A donor in a parabolic well

The confinement has ω_z = 2. In effective atomic units and without spin, H = ½p² + 2z² − 1/r. Enclose E, the lowest level with L_z = m = 1 and even parity under z → −z, in the 3D continuum.

Bounds, including intermediate ones, are rounded outwards (lower ones down, upper ones up). Gaps and percentages come from the printed numbers.

Expanded, H = H₀ − 1/r with H₀ = ½p² + 2z². Its spectrum in the sector starts at E₀ = 0.5·2 = 1.

Dropping the harmonic terms leaves the Coulomb level n = 2, so E ≥ −1/8. Giving 0.215p² to the attraction puts its level n = 2 at −0.125/0.43. Then H₀ − 0.215p² starts at 1·√0.57 ≥ 0.7549. Together, E ≥ 0.4642. From above, the trial function r e^(−λr) with nℓ = 2p has ⟨H⟩ = 0.5λ² − 0.5λ + 3/λ², and λ = 1.7 gives E ≤ 1.6331.

To prove E ≥ ε, show that H − ε has no negative eigenvalue. For a share t of the kinetic energy, write H − ε = [t(p² + λ²)/2 − 1/r] + W. The bracket is diagonal in the Sturmians, which are Coulomb functions with the common exponent λ and ⟨1/r⟩ = 1. Its entries are tλn − 1, with n = radial nodes + ℓ + 1, so only the first few are negative. If W ≥ 0, then W ≥ WP(PWP)⁻¹PW for any projector P (Aronszajn), and with P on a few Sturmians that leaves a finite matrix. For one function φ, with w = ⟨s, Wφ⟩ on each Sturmian s, the determinant changes sign, so that one negative eigenvalue is lifted, if ⟨φ, Wφ⟩ + Σw²/(tλn − 1) < 0. Sturmians left out of a table have w = 0.

Take t = 0.19, λ = 2 and ε = 0.51. Then H₀ − 0.095p² starts at 1·√0.81 ≥ 0.90000. That is at least ε + tλ²/2 = 0.89, so W ≥ 0. For the single Sturmian φ with nℓ = 2p,
  Wφ = [3.24/r − 2.51 + 2z²]φ.
The table has each operator's element between s and φ at λ = 1. By scaling, w is their sum with the weights −2.51/2 = −1.255 and 2/2³ = 0.25, plus 3.24 for s = φ.
s (nℓ) | overlap | z² | w | tλn − 1 | w²/(tλn − 1)
2p | 2 | 3 | 1.480 | −0.24 | −9.127
3p | −1 | −9/2 | 0.1300 | 0.14 | 0.1207
4p | 0 | 9√10/10 | 0.7115 | 0.52 | 0.9735
4f | 0 | 8√15/5 | 1.549 | 0.52 | 4.614
5p | 0 | −3√5/10 | −0.1677 | 0.9 | 0.03125
5f | 0 | −2√30/5 | −0.5477 | 0.9 | 0.3333
The last column and ⟨φ, Wφ⟩ = 1.480 add up to −1.6 < 0. That lifts the bracket's only negative entry, so E ≥ 0.51.

Now P takes all Sturmians with n ≤ N. The upper bound is Rayleigh–Ritz's in the same shells, with its own λ, and both are checked in interval arithmetic.
N | functions | λ | t | lower | upper | gap/binding | seconds, given λ
2 | 1 | 2 | 0.19 | 0.51 | 1.64 | 5.5 | 0.008
3 | 2 | 1.5 | 0.25 | 0.56 | 1.52 | 4.7 | 0.008
4 | 4 | 2.3 | 0.12 | 0.59 | 1.09 | 2.5 | 0.008
6 | 9 | 2.3 | 0.11 | 0.65 | 0.93 | 1.4 | 0.008
8 | 16 | 3 | 0.059 | 0.68 | 0.867 | 0.92 | 0.009
11 | 30 | 2.5 | 0.072 | 0.732 | 0.834 | 0.50 | 0.01
15 | 56 | 3 | 0.047 | 0.762 | 0.809 | 0.23 | 0.01
21 | 110 | 3 | 0.042 | 0.784 | 0.7985 | 0.071 | 0.02
29 | 210 | 4 | 0.024 | 0.7937 | 0.79639 | 0.013 | 0.06
41 | 420 | 4 | 0.0239 | 0.79596 | 0.796118 | 7.7e-4 | 0.5
52 | 676 | 5 | 0.0156 | 0.796094 | 0.796107 | 6.4e-5 | 2
The binding energy obeys 0.203893 ≤ E₀ − E ≤ 0.203906, and relative gaps use its lower end. The earlier lower bounds fall short of the best upper one by 452% (free atom), 163% (shared kinetic energy) and 140% (one-function projection). For a host like ZnSe (mass 0.16, permittivity 9) the energy unit is 53.8 meV, so this level lies about 11.0 meV below E₀.

Keeping only the lowest angular momenta, at N = 29 and the same λ, with t searched afresh:
max ℓ | its weight in ψ at N = 52 (uncertified) | lower | upper
1 | 0.6062 | 0.43 | 1.49
3 | 0.2262 | 0.58 | 1.07
5 | 0.0942 | 0.65 | 0.93
7 | 0.0405 | 0.69 | 0.864
9 | 0.0178 | 0.719 | 0.834

The best Ritz function's moments (uncertified), with the first trial's in brackets, are ⟨1/r⟩ ≈ 0.385 (0.850), ⟨x² + y²⟩ ≈ 13.3 (2.08) and ⟨z²⟩ ≈ 0.247 (0.519).

Other levels, bounded the same way:
sector | level | lower | upper | level − E ≥ | ≤
m = 0, even in z | 1 | 0.15213 | 0.15215 | −0.64398 | −0.64394
m = 0, odd in z | 1 | 2.46953 | 2.46954 | 1.67342 | 1.67345
m = 1, odd in z | 1 | 2.8153 | 2.8167 | 2.0191 | 2.0207

The sector's lowest level of H + gz² is concave in g, and its slope is the mean ⟨z²⟩. So the chords between lower bounds at ±g and E ≤ 0.796107 enclose that mean.
g | lower at g | lower at −g | mean ≥ | ≤
0.6 | 0.934811 | 0.634860 | 0.231 | 0.269
0.06 | 0.810815 | 0.781152 | 0.2451 | 0.2493
0.006 | 0.797575 | 0.794610 | 0.2446 | 0.2495